Where Temple's bound loses for ¹Σ⁺, ³Σ⁺ and ³Π in CHeH⁷⁺ (line, R = 1.5 bohr)

Two electrons move in the continuum around fixed nuclei: C, H and He lie on a line in that order, with spacing R, where R = 1.5. In atomic units Ĥ = h₁ + h₂ + 1/r₁₂, with h = −∇²/2 − 6/r_C − 1/r_H − 2/r_He. Energies omit the nuclear repulsion, 2/1.5 + 6/1.5 + 12/3 ≈ 9.333. The point group is C∞v, of whose rotations about the z axis only multiples of 45° are used to sort the states. In each of the sectors ¹Σ⁺ (totally symmetric), ³Σ⁺ and ³Π (transforming like x), the levels are E₀ ≤ E₁ ≤ …, with each multiplet counted once. How is a trial function's residual spread over kinetic energy, and what does weighting it gain?

Bounds are rounded outwards (lower ones and ρ down, upper ones up), and gaps and percentages come from the printed numbers. Gaps, w and w·m are rounded up, and shares of ‖r‖² down.

Certified lower bounds on the levels of h include −19.339 (1σ), −6.337 (2σ), −5.792 (1π), −5.566 (3σ), −4.870 (4σ), −3.549 (2π) and −2.939 (3π). Their sums bound the levels of Ĥ, as the repulsion is positive. Bazley's projection, 1/r₁₂ ≥ (Q r₁₂ Q)⁻¹ with Q spanned by the pairs of 33 orbitals, restores part of it:

sector | some low configurations without repulsion | Bazley's E₀ ≥ | Bazley's E₁ ≥
¹Σ⁺ | (1σ)² −38.678, 1σ 2σ −25.676, 1σ 3σ −24.905 | −35.327 | −24.519
³Σ⁺ | 1σ 2σ −25.676, 1σ 3σ −24.905, 1σ 4σ −24.209 | −24.612 | −23.765
³Π | 1σ 1π −25.131, 1σ 2π −22.888, 1σ 3π −22.278 | −23.855 | −22.279

For a normalized ψ of K symmetrized correlated Gaussians, λ = ⟨Ĥ⟩ is an upper bound and r = (Ĥ − λ)ψ is the residual. If λ < ρ ≤ E₁, then (Ĥ − E₀)(Ĥ − ρ) ≥ 0, which gives Temple's E₀ ≥ λ − ‖r‖²/(ρ − λ). Even with half its kinetic energy, h is certified to stay above −42. So with T the electrons' kinetic energy and any s > 0, Ĥ + c ≥ (T + s)/2 for c = 84 + s/2. Dividing the product by Ĥ + c discounts the residual's short wavelengths, and gives the weighted bound E₀ ≥ λ − μ(ρ + c)/(ρ − λ) for a certified μ ≥ 2⟨r|(T + s)⁻¹|r⟩. Both norms are rounded up far enough to cover the rounding of λ.

Both norms come from m(t) = ⟨r|exp(−tT)|r⟩, in which kinetic energies above about 1/t are damped: ‖r‖² = m(0), and μ must be at least 2∫exp(−st)m(t)dt over t > 0. That integrand is convex, so trapezoids overestimate it, and any μ ≥ Σ w·m will do. The weight w is exp(−st) times the lengths of the intervals beside t, with 2/s for the unbounded one. Each sector's first table has m for several bases, and that sum for the largest, all rounded up. Its second compares some smaller bases' gaps with their error, estimated by the height δ of their λ above the best one.

¹Σ⁺ has ρ = −24.519, s = 20 and c = 94:

t | m, K = 4 | m, K = 16 | m, K = 64 | w | w·m
0 | 434 | 66.8 | 8.39 | 5.00×10⁻⁸ | 4.20×10⁻⁷
5×10⁻⁸ | not computed | not computed | 2.16 | 2.00×10⁻⁷ | 4.32×10⁻⁷
2×10⁻⁷ | not computed | not computed | 0.563 | 9.50×10⁻⁷ | 5.35×10⁻⁷
1×10⁻⁶ | not computed | not computed | 0.107 | 4.80×10⁻⁶ | 5.14×10⁻⁷
5×10⁻⁶ | not computed | 13.9 | 0.0228 | 1.90×10⁻⁵ | 4.34×10⁻⁷
2×10⁻⁵ | not computed | 4.70 | 0.00720 | 9.50×10⁻⁵ | 6.84×10⁻⁷
0.0001 | 180 | 1.38 | 0.00210 | 0.000480 | 1.01×10⁻⁶
0.0005 | 53.7 | 0.282 | 0.000491 | 0.00189 | 9.28×10⁻⁷
0.002 | 11.6 | 0.0583 | 0.000134 | 0.00913 | 1.23×10⁻⁶
0.01 | 2.14 | 0.0104 | 2.19×10⁻⁵ | 0.0393 | 8.61×10⁻⁷
0.05 | 0.142 | 0.00183 | 2.33×10⁻⁶ | 0.0516 | 1.21×10⁻⁷

The sum is at most 7.17×10⁻⁶. With μ = 7.17×10⁻⁶ and λ = −35.0750087 the gap is 7.17×10⁻⁶·69.481/10.5560087 ≤ 0.0000472, against Temple's 8.39/10.5560087 ≤ 0.795. So E₀ ∈ [−35.0750559, −35.0750087].

K | λ | δ | ‖r‖² | μ | Temple gap/δ | weighted gap/δ
1 | −31.845 | 3.23 | 718 | 5.89 | 30 | 17
2 | −34.317 | 0.758 | 632 | 1.63 | 85 | 15
4 | −34.889 | 0.186 | 434 | 0.431 | 225 | 16
8 | −35.058 | 0.0170 | 146 | 0.0429 | 815 | 17
16 | −35.0737 | 0.00131 | 66.8 | 0.00329 | 4831 | 17

³Σ⁺ has ρ = −23.765, s = 20 and c = 94:

t | m, K = 16 | m, K = 64 | m, K = 256 | w | w·m
0 | 123 | 20.6 | 5.94 | 2.00×10⁻⁷ | 1.19×10⁻⁶
2×10⁻⁷ | not computed | not computed | 0.661 | 1.00×10⁻⁶ | 6.61×10⁻⁷
1×10⁻⁶ | not computed | not computed | 0.106 | 4.80×10⁻⁶ | 5.09×10⁻⁷
5×10⁻⁶ | not computed | 2.71 | 0.0266 | 1.90×10⁻⁵ | 5.06×10⁻⁷
2×10⁻⁵ | 48.3 | 1.29 | 0.00948 | 9.50×10⁻⁵ | 9.01×10⁻⁷
0.0001 | 14.9 | 0.351 | 0.00345 | 0.000480 | 1.66×10⁻⁶
0.0005 | 3.88 | 0.0986 | 0.00114 | 0.00189 | 2.16×10⁻⁶
0.002 | 1.31 | 0.0287 | 0.000393 | 0.00913 | 3.59×10⁻⁶
0.01 | 0.315 | 0.00477 | 8.25×10⁻⁵ | 0.0393 | 3.25×10⁻⁶
0.05 | 0.0510 | 0.000664 | 9.27×10⁻⁶ | 0.0516 | 4.79×10⁻⁷

The sum is at most 1.50×10⁻⁵. With μ = 1.50×10⁻⁵ and λ = −24.60064 the gap is 1.50×10⁻⁵·70.235/0.83564 ≤ 0.00127, against Temple's 5.94/0.83564 ≤ 7.11. So E₀ ∈ [−24.60191, −24.60064].

K | λ | δ | ‖r‖² | μ | Temple gap/δ | weighted gap/δ
2 | −23.909 | 0.692 | 387 | 1.17 | 3884 | 825
4 | −24.382 | 0.219 | 182 | 0.137 | 1347 | 71
8 | −24.497 | 0.104 | 127 | 0.108 | 1668 | 100
16 | −24.568 | 0.0326 | 123 | 0.0486 | 4699 | 130

³Π has ρ = −22.279, s = 20 and c = 94 (its Gaussians also reach ³Φ, which Bazley's bound puts above −21.739):

t | m, K = 8 | m, K = 32 | m, K = 128 | w | w·m
0 | 148 | 23.2 | 9.24 | 2.00×10⁻⁷ | 1.85×10⁻⁶
2×10⁻⁷ | not computed | not computed | 2.35 | 1.00×10⁻⁶ | 2.35×10⁻⁶
1×10⁻⁶ | not computed | not computed | 0.415 | 4.80×10⁻⁶ | 2.00×10⁻⁶
5×10⁻⁶ | not computed | 2.29 | 0.0770 | 1.90×10⁻⁵ | 1.47×10⁻⁶
2×10⁻⁵ | 73.0 | 0.832 | 0.0295 | 9.50×10⁻⁵ | 2.81×10⁻⁶
0.0001 | 27.3 | 0.249 | 0.0117 | 0.000480 | 5.62×10⁻⁶
0.0005 | 5.01 | 0.0686 | 0.00417 | 0.00189 | 7.89×10⁻⁶
0.002 | 1.36 | 0.0193 | 0.00139 | 0.00913 | 1.27×10⁻⁵
0.01 | 0.302 | 0.00429 | 0.000281 | 0.0393 | 1.11×10⁻⁵
0.05 | 0.0474 | 0.000896 | 3.08×10⁻⁵ | 0.0516 | 1.59×10⁻⁶

The sum is at most 4.94×10⁻⁵. With μ = 4.94×10⁻⁵ and λ = −23.83908 the gap is 4.94×10⁻⁵·71.721/1.56008 ≤ 0.00228, against Temple's 9.24/1.56008 ≤ 5.93. So E₀ ∈ [−23.84136, −23.83908].

K | λ | δ | ‖r‖² | μ | Temple gap/δ | weighted gap/δ
2 | −23.069 | 0.770 | 365 | 1.25 | 600 | 147
4 | −23.639 | 0.200 | 265 | 0.353 | 974 | 93
8 | −23.809 | 0.0301 | 148 | 0.0595 | 3214 | 93

At most 2.72 m(t) of ‖r‖² can lie at kinetic energies T < 1/t, so the rest lies higher. That share is shown for the largest basis, using a lower bound on its ‖r‖². The table also gives the factors by which the error and the two norms fall as K grows, and the enclosure's width relative to the ionization energy (the ion's ground energy, from a separate trial function, less this level's upper bound: −19.334 + 35.075 = 15.741 for ¹Σ⁺, −19.334 + 24.600 = 5.266 for ³Σ⁺, −19.334 + 23.839 = 4.505 for ³Π).

sector | share of ‖r‖² | K | δ falls by | μ by | ‖r‖² by | width | seconds for the largest basis
¹Σ⁺ | 1 − 2.72·0.563/8.37 ≥ 81% at T > 5000000 | 4 → 16 | 142 | 131 | 6.5 | 0.00030% | 6.0
³Σ⁺ | 1 − 2.72·0.106/5.92 ≥ 95% at T > 1000000 | 4 → 16 | 6.7 | 2.8 | 1.5 | 0.024% | 45
³Π | 1 − 2.72·0.415/9.22 ≥ 87% at T > 1000000 | 2 → 8 | 26 | 21 | 2.5 | 0.051% | 22